Where Temple's bound loses for ¹A₁′, ³E′ and ¹E′ in He₃⁴⁺ (equilateral triangle, R = 1.25 bohr)

Two electrons move in the continuum around fixed nuclei: He(1), He(2) and He(3) form an equilateral triangle of side R, where R = 1.25. In atomic units Ĥ = h₁ + h₂ + 1/r₁₂, with h = −∇²/2 − 2/r_He(1) − 2/r_He(2) − 2/r_He(3). Energies omit the nuclear repulsion, 3·4/1.25 = 9.6. The point group is D3h, with He(1) at (0.72, 0, 0), He(2) at (−0.36, 0.63, 0) and He(3) at (−0.36, −0.63, 0). In each of the sectors ¹A₁′ (totally symmetric), ³E′ (transforming like x) and ¹E′, the levels are E₀ ≤ E₁ ≤ …, with each multiplet counted once. How is a trial function's residual spread over kinetic energy, and what does weighting it gain?

Bounds are rounded outwards (lower ones and ρ down, upper ones up), and gaps and percentages come from the printed numbers. Gaps, w and w·m are rounded up, and shares of ‖r‖² down.

Certified lower bounds on the levels of h include −5.967 (1a₁′), −4.288 (1e′), −2.428 (2a₁′), −2.170 (2e′) and −1.805 (3e′). Their sums bound the levels of Ĥ, as the repulsion is positive. Bazley's projection, 1/r₁₂ ≥ (Q r₁₂ Q)⁻¹ with Q spanned by the pairs of 38 orbitals, restores part of it:

sector | some low configurations without repulsion | Bazley's E₀ ≥ | Bazley's E₁ ≥
¹A₁′ | (1a₁′)² −11.934, (1e′)² −8.576, 1a₁′ 2a₁′ −8.395 | −10.873 | −7.782
³E′ | 1a₁′ 1e′ −10.255, 1a₁′ 2e′ −8.137, 1a₁′ 3e′ −7.772 | −9.511 | −7.558
¹E′ | 1a₁′ 1e′ −10.255, (1e′)² −8.576, 1a₁′ 2e′ −8.137 | −9.160 | −7.779

For a normalized ψ of K symmetrized correlated Gaussians, λ = ⟨Ĥ⟩ is an upper bound and r = (Ĥ − λ)ψ is the residual. If λ < ρ ≤ E₁, then (Ĥ − E₀)(Ĥ − ρ) ≥ 0, which gives Temple's E₀ ≥ λ − ‖r‖²/(ρ − λ). Even with half its kinetic energy, h is certified to stay above −7.9. So with T the electrons' kinetic energy and any s > 0, Ĥ + c ≥ (T + s)/2 for c = 15.8 + s/2. Dividing the product by Ĥ + c discounts the residual's short wavelengths, and gives the weighted bound E₀ ≥ λ − μ(ρ + c)/(ρ − λ) for a certified μ ≥ 2⟨r|(T + s)⁻¹|r⟩. Both norms are rounded up far enough to cover the rounding of λ.

Both norms come from m(t) = ⟨r|exp(−tT)|r⟩, in which kinetic energies above about 1/t are damped: ‖r‖² = m(0), and μ must be at least 2∫exp(−st)m(t)dt over t > 0. That integrand is convex, so trapezoids overestimate it, and any μ ≥ Σ w·m will do. The weight w is exp(−st) times the lengths of the intervals beside t, with 2/s for the unbounded one. Each sector's first table has m for several bases, and that sum for the largest, all rounded up. Its second compares some smaller bases' gaps with their error, estimated by the height δ of their λ above the best one.

¹A₁′ has ρ = −7.782, s = 5 and c = 18.3:

t | m, K = 8 | m, K = 32 | m, K = 128 | w | w·m
0 | 3.00 | 0.734 | 0.0866 | 1.00×10⁻⁶ | 8.66×10⁻⁸
1×10⁻⁶ | not computed | not computed | 0.00624 | 5.00×10⁻⁶ | 3.12×10⁻⁸
5×10⁻⁶ | not computed | not computed | 0.00181 | 1.90×10⁻⁵ | 3.44×10⁻⁸
2×10⁻⁵ | not computed | 0.159 | 0.000506 | 9.50×10⁻⁵ | 4.81×10⁻⁸
0.0001 | not computed | 0.0350 | 0.000174 | 0.000480 | 8.36×10⁻⁸
0.0005 | 0.605 | 0.0103 | 6.92×10⁻⁵ | 0.00190 | 1.32×10⁻⁷
0.002 | 0.248 | 0.00388 | 2.78×10⁻⁵ | 0.00941 | 2.62×10⁻⁷
0.01 | 0.0811 | 0.00105 | 8.19×10⁻⁶ | 0.0457 | 3.75×10⁻⁷
0.05 | 0.0147 | 0.000200 | 1.52×10⁻⁶ | 0.148 | 2.25×10⁻⁷
0.2 | 0.00243 | 2.81×10⁻⁵ | 1.86×10⁻⁷ | 0.203 | 3.78×10⁻⁸

The sum is at most 1.32×10⁻⁶. With μ = 1.32×10⁻⁶ and λ = −10.82988680 the gap is 1.32×10⁻⁶·10.518/3.04788680 ≤ 0.00000456, against Temple's 0.0866/3.04788680 ≤ 0.0285. So E₀ ∈ [−10.82989136, −10.82988680].

K | λ | δ | ‖r‖² | μ | Temple gap/δ | weighted gap/δ
2 | −10.758 | 0.0719 | 8.62 | 0.147 | 40 | 7.2
4 | −10.805 | 0.0249 | 6.02 | 0.0537 | 80 | 7.5
8 | −10.8250 | 0.00489 | 3.00 | 0.0114 | 202 | 8.1
16 | −10.82910 | 0.000787 | 1.66 | 0.00195 | 692 | 8.6
32 | −10.829813 | 7.38×10⁻⁵ | 0.734 | 0.000187 | 3263 | 8.7

³E′ has ρ = −7.558, s = 5 and c = 18.3:

t | m, K = 16 | m, K = 64 | m, K = 256 | w | w·m
0 | 2.08 | 0.449 | 0.0795 | 1.00×10⁻⁶ | 7.95×10⁻⁸
1×10⁻⁶ | not computed | not computed | 0.00400 | 5.00×10⁻⁶ | 2.00×10⁻⁸
5×10⁻⁶ | not computed | not computed | 0.00108 | 1.90×10⁻⁵ | 2.06×10⁻⁸
2×10⁻⁵ | not computed | 0.0396 | 0.000476 | 9.50×10⁻⁵ | 4.53×10⁻⁸
0.0001 | 0.627 | 0.0125 | 0.000200 | 0.000480 | 9.60×10⁻⁸
0.0005 | 0.245 | 0.00402 | 7.71×10⁻⁵ | 0.00190 | 1.47×10⁻⁷
0.002 | 0.115 | 0.00146 | 3.42×10⁻⁵ | 0.00941 | 3.22×10⁻⁷
0.01 | 0.0284 | 0.000405 | 1.04×10⁻⁵ | 0.0457 | 4.76×10⁻⁷
0.05 | 0.00481 | 7.17×10⁻⁵ | 1.68×10⁻⁶ | 0.148 | 2.49×10⁻⁷
0.2 | 0.000689 | 8.37×10⁻⁶ | 1.72×10⁻⁷ | 0.203 | 3.50×10⁻⁸

The sum is at most 1.50×10⁻⁶. With μ = 1.50×10⁻⁶ and λ = −9.49770602 the gap is 1.50×10⁻⁶·10.742/1.93970602 ≤ 0.00000831, against Temple's 0.0795/1.93970602 ≤ 0.0410. So E₀ ∈ [−9.49771433, −9.49770602].

K | λ | δ | ‖r‖² | μ | Temple gap/δ | weighted gap/δ
4 | −9.448 | 0.0497 | 6.75 | 0.0810 | 72 | 9.3
8 | −9.486 | 0.0117 | 4.25 | 0.0226 | 188 | 11
16 | −9.4958 | 0.00191 | 2.08 | 0.00421 | 562 | 12
32 | −9.49745 | 0.000256 | 0.849 | 0.000625 | 1710 | 14
64 | −9.497679 | 2.70×10⁻⁵ | 0.449 | 7.11×10⁻⁵ | 8573 | 15

¹E′ has ρ = −7.779, s = 5 and c = 18.3:

t | m, K = 16 | m, K = 64 | m, K = 256 | w | w·m
0 | 3.02 | 0.399 | 0.0844 | 1.00×10⁻⁶ | 8.44×10⁻⁸
1×10⁻⁶ | not computed | not computed | 0.00667 | 5.00×10⁻⁶ | 3.34×10⁻⁸
5×10⁻⁶ | not computed | not computed | 0.00216 | 1.90×10⁻⁵ | 4.11×10⁻⁸
2×10⁻⁵ | not computed | 0.0608 | 0.000715 | 9.50×10⁻⁵ | 6.80×10⁻⁸
0.0001 | 1.41 | 0.0222 | 0.000256 | 0.000480 | 1.23×10⁻⁷
0.0005 | 0.542 | 0.00728 | 0.000105 | 0.00190 | 2.00×10⁻⁷
0.002 | 0.187 | 0.00276 | 4.89×10⁻⁵ | 0.00941 | 4.61×10⁻⁷
0.01 | 0.0554 | 0.000835 | 1.65×10⁻⁵ | 0.0457 | 7.55×10⁻⁷
0.05 | 0.0116 | 0.000172 | 3.21×10⁻⁶ | 0.148 | 4.76×10⁻⁷
0.2 | 0.00195 | 2.22×10⁻⁵ | 4.31×10⁻⁷ | 0.203 | 8.75×10⁻⁸

The sum is at most 2.33×10⁻⁶. With μ = 2.33×10⁻⁶ and λ = −9.0965670 the gap is 2.33×10⁻⁶·10.521/1.3175670 ≤ 0.0000187, against Temple's 0.0844/1.3175670 ≤ 0.0641. So E₀ ∈ [−9.0965857, −9.0965670].

K | λ | δ | ‖r‖² | μ | Temple gap/δ | weighted gap/δ
1 | −8.600 | 0.497 | 12.1 | 0.637 | 30 | 16
2 | −8.894 | 0.203 | 10.5 | 0.303 | 46 | 14
4 | −9.022 | 0.0746 | 7.92 | 0.134 | 85 | 15
8 | −9.071 | 0.0256 | 6.31 | 0.0508 | 191 | 16
16 | −9.0926 | 0.00397 | 3.02 | 0.00841 | 579 | 17

At most 2.72 m(t) of ‖r‖² can lie at kinetic energies T < 1/t, so the rest lies higher. That share is shown for the largest basis, using a lower bound on its ‖r‖². The table also gives the factors by which the error and the two norms fall as K grows, and the enclosure's width relative to the ionization energy (the ion's ground energy, from a separate trial function, less this level's upper bound: −5.965 + 10.829 = 4.864 for ¹A₁′, −5.965 + 9.497 = 3.532 for ³E′, −5.965 + 9.096 = 3.131 for ¹E′).

sector | share of ‖r‖² | K | δ falls by | μ by | ‖r‖² by | width | seconds for the largest basis
¹A₁′ | 1 − 2.72·0.00624/0.0864 ≥ 80% at T > 1000000 | 8 → 32 | 66 | 61 | 4.1 | 0.000094% | 31
³E′ | 1 − 2.72·0.00400/0.0793 ≥ 86% at T > 1000000 | 16 → 64 | 71 | 59 | 4.6 | 0.00024% | 120
¹E′ | 1 − 2.72·0.00667/0.0842 ≥ 78% at T > 1000000 | 4 → 16 | 19 | 16 | 2.6 | 0.00060% | 120